A parabolic quantum dot with Dresselhaus coupling in a magnetic field

An electron in the continuum plane has H = ½π² + 18r² + 0.75(σ_xπ_x − σ_yπ_y), with π = p + 1.75(−y, x) for a field B = 3.5, Pauli matrices σ and ħ = m = e = 1. Enclose E, the lowest level with J = L_z − σ_z/2 = −3/2.

Bounds, including intermediate ones, are rounded outwards (lower ones down, upper ones up). Relative gaps and percentages come from the printed numbers.

The Fock–Darwin frequencies are Ω = √(36 + 3.0625) = 6.25 and Ω ± B/2 = 8 and 4.5. With n₊ and n₋ circular quanta, L_z = n₊ − n₋ and the energy is 6.25 + 8n₊ + 4.5n₋. The coupling raises n₊ while turning ↓ to ↑, with the squared element (0.75·8)²(n₊ + 1)/6.25 = 5.76(n₊ + 1), and raises n₋ while turning ↑ to ↓, with 1.8225(n₋ + 1). The sector is a chain with energies aᵢ and bonds bᵢ from i to i + 1:
i | n₊, n₋, spin | aᵢ | bᵢ²
0 | 0, 1, ↑ | 10.75 | 3.645
1 | 0, 2, ↓ | 15.25 | 5.76
2 | 1, 2, ↑ | 23.25 | 5.4675
3 | 1, 3, ↓ | 27.75 | 11.52
4 | 2, 3, ↑ | 35.75 | 7.29
5 | 2, 4, ↓ | 40.25 | 17.28
6 | 3, 4, ↑ | 48.25 | 9.1125

Read as a gauge field, the coupling costs 0.5625, and the diamagnetic inequality gives H ≥ 6 − 0.5625 = 5.4375. Completing a square on each mode instead leaves 6.25 − 0.72 for ↓ and 6.25 − 0.405 for ↑, so H ≥ 5.53.

Cutting the chain gives upper bounds. For lower bounds, Cauchy–Schwarz trades each bond b of the tail for shifts −w and −b²/w of its two sites. If the tail then stays above ε, there are at most as many levels below ε as negative pivots dᵢ = aᵢ − ε − bᵢ²/dᵢ₊₁.

Keep 3 sites, with w alternating between 0.32 and 0.47 from b₂ on. Site 3 becomes 27.75 − 0.47 − 5.4675/0.32 ≥ 10.1940, and site 4 becomes 35.75 − 0.32 − 11.52/0.47 ≥ 10.9193. Every two sites these rise by 6.8 and 0.24. At ε = 9.9925:
  d₂ = 13.2575 − 0.32 ≈ 12.9375
  d₁ = 5.2575 − 5.76/12.9375 ≈ 4.812283
  d₀ = 0.7575 − 3.645/4.812283 ≈ 0.000063
With no negative pivots, E ≥ 9.9925. The plain cut at ε = 9.9941 has
  d₂ = 13.2559
  d₁ = 5.2559 − 5.76/13.256 ≈ 4.82138
  d₀ = 0.7559 − 3.645/4.82138 ≈ −0.00011
With one negative pivot, E ≤ 9.9941.

Keep 5 sites, with w alternating between 0.25 and 0.47 from b₄ on. Site 5 becomes 40.25 − 0.47 − 7.29/0.25 ≥ 10.62000000, and site 6 becomes 48.25 − 0.25 − 17.28/0.47 ≥ 11.23404255. Every two sites these rise by 5.2 and 0.24. At ε = 9.99257327:
  d₄ = 25.75742673 − 0.25 ≈ 25.507427
  d₃ = 17.75742673 − 11.52/25.507427 ≈ 17.3057936
  d₂ = 13.25742673 − 5.4675/17.3057936 ≈ 12.94149207
  d₁ = 5.25742673 − 5.76/12.94149207 ≈ 4.812346675
  d₀ = 0.75742673 − 3.645/4.812346675 ≈ 0.0000000012
With no negative pivots, E ≥ 9.99257327. The plain cut at ε = 9.99257365 has
  d₄ = 25.75742635
  d₃ = 17.75742635 − 11.52/25.757426 ≈ 17.3101767
  d₂ = 13.25742635 − 5.4675/17.3101767 ≈ 12.941571689
  d₁ = 5.25742635 − 5.76/12.941571689 ≈ 4.8123490334
  d₀ = 0.75742635 − 3.645/4.8123490334 ≈ −0.0000000076
With one negative pivot, E ≤ 9.99257365.

In exact arithmetic, with gaps relative to the oscillator energy 6.25:
sites | first w | lower | upper | relative gap | seconds
1 | 0.76 | 9.98 | 10.76 | 0.12 | 0.04
2 | 0.47 | 9.989 | 10.050 | 0.0098 | 0.04
3 | 0.32 | 9.9925 | 9.9941 | 2.6e-4 | 0.04
4 | 0.47 | 9.992571 | 9.992611 | 6.4e-6 | 0.04
5 | 0.25 | 9.99257327 | 9.99257365 | 6.1e-8 | 0.05

The eigenstate's weights on sites 0 to 4 are about 0.8599, 0.1353, 0.0047, 8.5e-5 and 1.5e-6 (uncertified). They give ⟨σ_z⟩ ≈ 0.729. Second-order perturbation theory from site 0 gives 10.75 − 3.645/4.5 ≈ 9.9400, which is below the best lower bound by 0.84% of 6.25.

The lowest level at six values of J:
J | without the coupling | lower | upper
3/2 | 14.25 | 12.98715 | 12.98716
1/2 | 6.25 | 5.57480 | 5.57481
−1/2 | 6.25 | 5.84093 | 5.84094
−3/2 | 10.75 | 9.99257 | 9.99258
−5/2 | 15.25 | 14.18384 | 14.18385
−7/2 | 19.75 | 18.40361 | 18.40362
Of these, J = 1/2 is the lowest. Any other J has n₊ ≥ 2 or n₋ ≥ 4, so its quanta carry at least 16. Completing squares with a share 0.2 of that energy absorbs the coupling, and leaves at least 6.25 + 0.8·16 + min(−0.72/0.2, −0.405/0.2) ≥ 15.450, so J = 1/2 is the ground state.